Eight s and d bosons between the O(6) and SU(3) limits: the lowest L = 6 level

In the interacting boson model of a nucleus, eight bosons occupy one s and five d states. With n_d the number of d bosons, d̃_m = (−1)^m d_(−m) and T_k = [d† × d̃] coupled to rank k,
H = −Q·Q, Q = d†s + s†d̃ − 0.8 (√7/2) T₂,
in units of the quadrupole strength. Bound E, the lowest energy with angular momentum L = 6.

After allowing for any numerical error, bounds are rounded outwards (lower ones down, upper ones up), and gaps come from the printed numbers. In the pair matrices, diagonal elements are rounded down, and the others away from zero.

Q = 0.2 Q′ + 0.8 Q″ mixes generators of O(6) and SU(3), so Q·Q = 0.2 Q′·Q′ + 0.8 Q″·Q″ − 0.28 T₂·T₂. In the labels σ of O(6) and τ of O(5), Q′·Q′ = σ(σ + 4) − τ(τ + 3), while Q″·Q″ = C/2 − 3L(L + 1)/8 with the SU(3) Casimir C = λ² + μ² + λμ + 3λ + 3μ, and T₂·T₂ = [4n_d(n_d + 5) − 4τ(τ + 3) + L(L + 1)]/14. So at L = 6, H = f − 0.2 σ(σ + 4) − 0.4 C, with f = 0.4 n_d + 0.08 n_d² + 0.12 τ(τ + 3) + 13.44, and E is at least the sum of the parts' minima. This L allows τ = 3, 4, 5, 6, 7, … with n_d = τ, τ + 2, …, and f is least at n_d = 3, τ = 3. With σ ≤ 8 and C ≤ 16·19 (at λ = 16, μ = 0), E ≥ 17.52 − 19.2 − 121.6 ≥ −123.28. The first two parts both conserve τ, and together are tridiagonal in n_d, since σ(σ + 4) = 8·12 − P†P with P = d̃·d̃ − s². At τ = 3 the diagonal is (2.32, 6, 13.52) and the off-diagonal −0.2·(√440, √312), with no eigenvalue below −0.71. Next, τ = 4 has none below 1.11, τ = 5 none below 3.38 and τ = 6 none below 6.12, nor do the remaining τ. So E ≥ −0.71 − 121.6 ≥ −122.31.

H is also a sum over 28 pairs, once one-body terms are shared among 7 partners. On the pair states (s², d²) of spin 0, (sd, d²) of spin 2 and d² of spin 4, the pair Hamiltonian, rounded so that its lowest eigenvalues can only fall, is [−1.4286, −4.4722; −4.4722, −2.8458], [−3.0172, 2.9934; 2.9934, −0.1258] and −1.2458, with lowest eigenvalues ≥ −6.6652, −4.8958 and −1.2458. So E ≥ 28·(−6.6652) ≥ −186.63. Fixing ⟨L·L⟩ = 42 gives −120.38. That optimum is no state, since its unrounded moments give ⟨|d†s − s†d̃|²⟩ ≈ −53 and ⟨T₃·T₃⟩ ≈ −8.5.

Squares of one-body operators can't be negative, so they can be subtracted from H first, as can any multiple of L·L − 42, which vanishes in this sector. The best choice, rounded, is O₁†·O₁ + 0.3666 (L·L − 42), with O₁ = −0.116 d†s + 0.155 s†d̃ + 0.013 (√7/2) T₂. The pair matrices become [−0.8979, −4.3918; −4.3918, 1.4673], [−2.8321, 2.9924; 2.9924, 1.9885] and −4.2642, with lowest eigenvalues ≥ −4.2636, −4.2642 and −4.2642. So E ≥ 28·(−4.2642) ≥ −119.40. Unrounded, the bound is −119.40. Reoptimized, it falls to −119.68 without the squares of rank 2, while any other one kind can be left out to these digits.

The lowest L = 6 states of the three symmetry limits, and diagonalization (52 states), give upper bounds. The relaxations' moments are uncertified.
source | bound on E | ⟨n_d⟩ | ⟨n_d²⟩ | ⟨Q·Q⟩
U(5) vibrator | ≤ −63.27 | 3.00 | 9.00 | 63.28
O(6) γ-soft rotor | ≤ −88.03 | 4.11 | 18.31 | 88.04
SU(3) rotor | ≤ −118.52 | 5.44 | 31.17 | 118.53
diagonalization | ≤ −118.98 | 5.18 | 28.41 | 118.99
with squares (40 ms) | ≥ −119.40 | 5.11 | 31.41 | 119.39
pairs and L·L (20 ms) | ≥ −120.38 | 4.94 | 39.51 | 120.37
So −119.40 ≤ E ≤ −118.98. Relative to the quadrupole energy 118.99, the gaps are 3.6% for the separate Casimirs, 2.8% for the tridiagonal bound, 1.2% for pairs with ⟨L·L⟩ fixed and 0.35% with squares. Those last two fix only the mean of L·L, and mixing 21/136 of the true L = 16 level into the L = 0 one meets that at the energy (21/136)·(−34.88) + (115/136)·(−134.55) ≈ −119.16, which no positivity condition could exclude.

Two lower bounds and the upper bound, for even L up to 8:
L | tridiagonal | with squares | E ≤
0 | −138.84 | −134.79 | −134.55
2 | −136.26 | −132.59 | −132.32
4 | −130.75 | −127.46 | −127.13
6 | −122.31 | −119.40 | −118.98
8 | −110.89 | −108.40 | −107.91
E(2) − E(0) lies between 1.96 and 2.47, and the ratio [E(4) − E(0)]/[E(2) − E(0)] between 2.96 and 3.79, which excludes a harmonic vibrator's 2.